Weighted Anderson clusters for the spin-(1, 3/2) Heisenberg chain with biquadratic exchange

Each cell n ∈ ℤ has spins aₙ and bₙ of lengths 1 and 3/2 (ħ = 1), and

H = Σₙ [aₙ·bₙ + bₙ·aₙ₊₁ − 0.1 [(aₙ·bₙ)² + (bₙ·aₙ₊₁)²]].

Bound the ground-state energy per cell, e, by sharing each coupling among its copies in a finite cluster, equally and then optimally.

Gaps come from the printed, rounded bounds.

If the translates of K add up to H, then e is at least K's lowest level. All bounds are verified and rounded outwards. On the consecutive sites b₁, a₂, b₂, equal shares give

K = a₂·b₂ + b₁·a₂ − (1/10) [(a₂·b₂)² + (b₁·a₂)²].

For total spin 2, with b₁ + a₂ of length ½, 3/2 or 5/2, the matrix is [[−39/10, 107√10/200, −3√35/100], [107√10/200, −42/25, 69√14/200], [−3√35/100, 69√14/200, −8/25]]. The sectors of K begin at −2.2 for total spin 0 (1 multiplet), −3.681 for 1 (3), −4.9491 for 2 (3), −1.25 for 3 (2) and 2.55 for 4 (1). So e ≥ −4.950.

On the consecutive sites b₁, a₂, b₂, a₃, b₃ (written b₁…b₃), equal shares give

K = (1/2) (a₂·b₂ + a₃·b₃ + b₁·a₂ + b₂·a₃) − (1/20) [(a₂·b₂)² + (a₃·b₃)² + (b₁·a₂)² + (b₂·a₃)²].

The lowest sectors of K begin at −4.098 for total spin ½ (15 multiplets), −4.514 for 3/2 (24), −4.870 for 5/2 (24) and −3.377 for 7/2 (18). So e ≥ −4.870.

The lowest multiplet has ⟨a₂·b₂⟩ = −1.85 and ⟨a₃·b₃⟩ = −2.07; ⟨b₁·a₂⟩ = −2.07 and ⟨b₂·a₃⟩ = −1.85; ⟨(a₂·b₂)²⟩ = 4.45 and ⟨(a₃·b₃)²⟩ = 4.96; ⟨(b₁·a₂)²⟩ = 4.96 and ⟨(b₂·a₃)²⟩ = 4.45. To first order, moving part of a positive coupling to a copy with a higher mean, or of a negative coupling to a copy with a lower mean, raises the level. Optimizing and rounding gives

K = 0.5 a₂·b₂ + 0.5 a₃·b₃ + 0.5 b₁·a₂ + 0.5 b₂·a₃ − 0.08 (a₂·b₂)² − 0.02 (a₃·b₃)² − 0.02 (b₁·a₂)² − 0.08 (b₂·a₃)².

The lowest sectors of K begin at −4.163 for total spin ½, −4.525 for 3/2, −4.853 for 5/2 and −3.463 for 7/2. So e ≥ −4.853.

Matrix-product states of bond dimension χ give e ≤ −4.622 (χ = 2), −4.748 (χ = 4), −4.770 (χ = 8) and −4.771 (χ = 16 to 48). For 8 of the 12 clusters tried, picked by their results, the table has the lower bound with equal shares, that level's total spin, and the bound with optimized shares. A gap is the distance to −4.771 as a fraction of that bound's depth below the infinite-temperature energy of −0.5.

cluster | spins | states | equal shares | total spin | gap | optimized | gap | time
b₁a₂b₂ | 3 | 48 | −4.950 | 2 | 4.2% | −4.950 | 4.2% | 0.01 s
a₁…b₂ | 4 | 144 | −5.109 | 1 | 7.9% | −4.949 | 4.2% | 0.02 s
b₁…b₃ | 5 | 576 | −4.870 | 5/2 | 2.3% | −4.853 | 1.9% | 0.04 s
a₁…b₃ | 6 | 1728 | −4.985 | 3/2 | 5.0% | −4.851 | 1.9% | 0.1 s
a₁…a₄ | 7 | 5184 | −5.123 | ½ | 8.2% | −4.851 | 1.9% | 0.2 s
b₁…b₄ | 7 | 6912 | −4.838 | 3 | 1.6% | −4.818 | 1.1% | 0.7 s
a₁…b₄ | 8 | 20736 | −4.930 | 2 | 3.7% | −4.817 | 1.1% | 4 s
b₁…a₅ | 8 | 20736 | −4.930 | 2 | 3.7% | −4.817 | 1.1% | 5 s

So −4.817 ≤ e ≤ −4.771. The lower bound comes from the row b₁…a₅, whose shares are listed below. The cluster a₁…a₄, which cuts b₀·a₁, (b₀·a₁)² on the left and a₄·b₄, (a₄·b₄)² on the right, leaves an optimized gap of 0.080, which is 1.7 times the 0.047 of b₁…b₄, which cuts a₁·b₁, (a₁·b₁)² on the left and b₄·a₅, (b₄·a₅)² on the right. On a₁…b₃ optimizing gains 0.134. With the rest kept equal, reweighting aₙ·bₙ and bₙ·aₙ₊₁ alone recovers 99% of the unrounded gain; (aₙ·bₙ)² and (bₙ·aₙ₊₁)² alone, 82% (separate gains need not add up).

On b₁…a₅, the rounded shares below, listed from left to right, prove e ≥ −4.817. At the optimum, some state of the lowest level gives all copies of a term one mean. The means are uncertified.

term | copies' means at equal shares | new shares | common mean at the optimum | trial state
aₙ·bₙ | −2.04, −2.10, −2.00 | 0.24, 0.46, 0.3 | −1.950 | −1.927
bₙ·aₙ₊₁ | −1.89, −1.70, −1.79, −2.34 | 0.27, 0.47, 0.26, 0 | −1.940 | −1.927
(aₙ·bₙ)² | 4.87, 5.02, 4.69 | −0.05, −0.05, 0 | 4.641 | 4.584
(bₙ·aₙ₊₁)² | 4.54, 4.13, 4.22, 5.70 | 0, −0.04, −0.05, −0.01 | 4.617 | 4.584

Periodic rings have the uncertified energies per cell −4.9466 for 2 cells (below [−4.817, −4.771]), −4.8186 for 3 (below) and −4.7878 for 4 (inside).

With coupling J on (aₙ·bₙ)² and (bₙ·aₙ₊₁)², the cluster b₁…b₃ has these rounded best shares. The upper bounds use χ ≤ 16.

J | equal-share bound | shares of aₙ·bₙ | bₙ·aₙ₊₁ | (aₙ·bₙ)² | (bₙ·aₙ₊₁)² | e ≥ | e ≤
−0.05 | −4.401 | 0.5, 0.5 | 0.5, 0.5 | −0.05, 0 | 0, −0.05 | −4.388 | −4.314
−0.15 | −5.343 | 0.48, 0.52 | 0.52, 0.48 | −0.12, −0.03 | −0.02, −0.13 | −5.322 | −5.231
−0.2 | −5.818 | 0.46, 0.54 | 0.54, 0.46 | −0.16, −0.04 | −0.04, −0.16 | −5.794 | −5.693
−0.3 | −6.776 | 0.42, 0.58 | 0.58, 0.42 | −0.24, −0.06 | −0.06, −0.24 | −6.744 | −6.625